Free energy of a mixed-spin Heisenberg cluster of seven sites

Quantum spins a, b, c of size 1 and d, e, f, g of size 1/2 have H = ΣJ S·S′ = 3 (a·b + b·c) + a·d + a·e + b·e + c·f + c·g. With ħ and Boltzmann's constant 1, bound F = −T ln Z at T = 2.

Bounds are rounded outwards (lower ones down, upper ones up), and the gaps between them come from the printed numbers.

There are 3³ × 2⁴ = 432 states. With X = S(S + 1) = 2 and 3/4, the means mₙ of Hⁿ over them are m₁ = 0, m₂ = ΣJ²XX′/3 = (2×9×2² + 5×(3/4)×2)/3 = 53/2 and, with one triangle, abe, m₃ = (2/3)ΣΠ(JX) − ΣJ³XX′/6 = (2/3)(9) − (447/2)/6 = −125/4. Exact integer traces give the next ones as 35561/24, −234415/48, 10507033/96, −37192981/64.

Adding angular momenta, 3 b·(a + c) ≥ −9, a·d ≥ −1, e·(a + b) ≥ −3/2 and c·(f + g) ≥ −2, so H ≥ −27/2. Parallel spins give the ceiling 17/2.

Z/432 is the mean over the spectrum of φ(x) = exp(−(1/2)x), whose derivatives alternate in sign. A Gauss, Radau or Lobatto rule replaces the spectrum by a few weighted nodes with the same first K moments. It fixes none, one or both of those two ends as nodes, and the others are the roots of an orthogonal polynomial. By Hermite's remainder it overestimates Z if it has a node at −27/2, and otherwise underestimates it.
K = 2: Radau gives (106/835) φ(−27/2) + (729/835) φ(53/27) ≈ 108.4 + 0.3, so F ≥ −21.515.
   Radau gives (289/395) φ(−53/17) + (106/395) φ(17/2) ≈ 3.4777 + 0.0038, so F ≤ −14.631.
K = 3: Lobatto gives 0.0616276 φ(−27/2) + 0.740537 φ(−405/353) + 0.197835 φ(17/2) ≈ 52.63 + 1.31 + 0.003, so F ≥ −20.113.
   Gauss, from the roots of 106x² + 125x − 2809, gives 0.4431028 φ(−5.771095) + 0.5569 φ(4.592) ≈ 7.9375 + 0.0561, so F ≤ −16.294.
K = 4: Radau, from the roots of 22233x² − 33933x − 471100, gives 0.0292339 φ(−27/2) + 0.5225 φ(−3.903) + 0.4483 φ(5.429) ≈ 24.967 + 3.678 + 0.030, so F ≥ −18.849.
   Radau, from the roots of 17736x² + 96661x − 233855, gives 0.29290 φ(−7.2649) + 0.5808 φ(1.815) + 0.1263 φ(17/2) ≈ 11.073 + 0.234 + 0.002, so F ≤ −16.988.
K = 5: Lobatto, from the roots of x² + 2.5904x − 16.466, gives 0.0166413 φ(−27/2) + 0.38142 φ(−5.5547) + 0.50095 φ(2.964) + 0.10099 φ(17/2) ≈ 14.213 + 6.132 + 0.114 + 0.001, so F ≥ −18.174.
   Gauss, from the roots of x³ + 3.108x² − 52.25x − 51.12, gives 0.1814 φ(−8.531) + 0.5012 φ(−0.9416) + 0.3174 φ(6.364) ≈ 12.92 + 0.80 + 0.01, so F ≤ −17.376.
K = 6: Radau, from the roots of x³ + 0.3059x² − 47.97x + 8.261, gives 0.008510 φ(−27/2) + 0.2491 φ(−7.163) + 0.4705 φ(0.1725) + 0.2719 φ(6.685) ≈ 7.27 + 8.95 + 0.43 + 0.01, so F ≥ −17.763.
   Radau, from the roots of x³ + 7.1426x² − 30.261x − 104.31, gives 0.13150 φ(−9.1995) + 0.4285 φ(−2.492) + 0.3701 φ(4.549) + 0.06988 φ(17/2) ≈ 13.079 + 1.490 + 0.038 + 0.001, so F ≤ −17.499.

Twenty traces took 0.1 s. Gaps are relative to −T ln 432 − F, which is 5.42 at the last row's midpoint, and some odd K are skipped.
K | F ≥ | F ≤ | gap
6 | −17.763 | −17.499 | 4.9%
7 | −17.609 | −17.537 | 1.3%
8 | −17.567 | −17.549 | 0.33%
9 | −17.5574 | −17.5530 | 0.081%
10 | −17.55503 | −17.55403 | 0.018%
12 | −17.554346 | −17.554305 | 0.00076%
14 | −17.5543166 | −17.5543154 | 2.2×10⁻⁵%
For the lower bound at K = 6, the bond-by-bond floor −17 gives −18.033, and the floor −11.19 from a certified diagonalization gives −17.640.

The susceptibility has χT = tr M²e^(−H/T)/Z, with M = ΣSᶻ. The same rules bound that trace, on the spectrum weighted by M², and it is divided by the opposite bound on Z. The mean of M² over all states is ΣX/3 = 3, that of M²H is (2/9)ΣJXX′ = 7, and higher powers of H give 811/9, 985/3, 56447/12, 1118549/72. With K = 12:
T | F ≥ | F ≤ | χT ≥ | χT ≤
8 | −50.231 | −50.230 | 2.242 | 2.243
4 | −27.498 | −27.497 | 1.763 | 1.764
2 | −17.555 | −17.554 | 1.314 | 1.315
1 | −13.58 | −13.56 | 0.92 | 0.96
1/2 | −12.43 | −11.97 | 0.24 | 2.24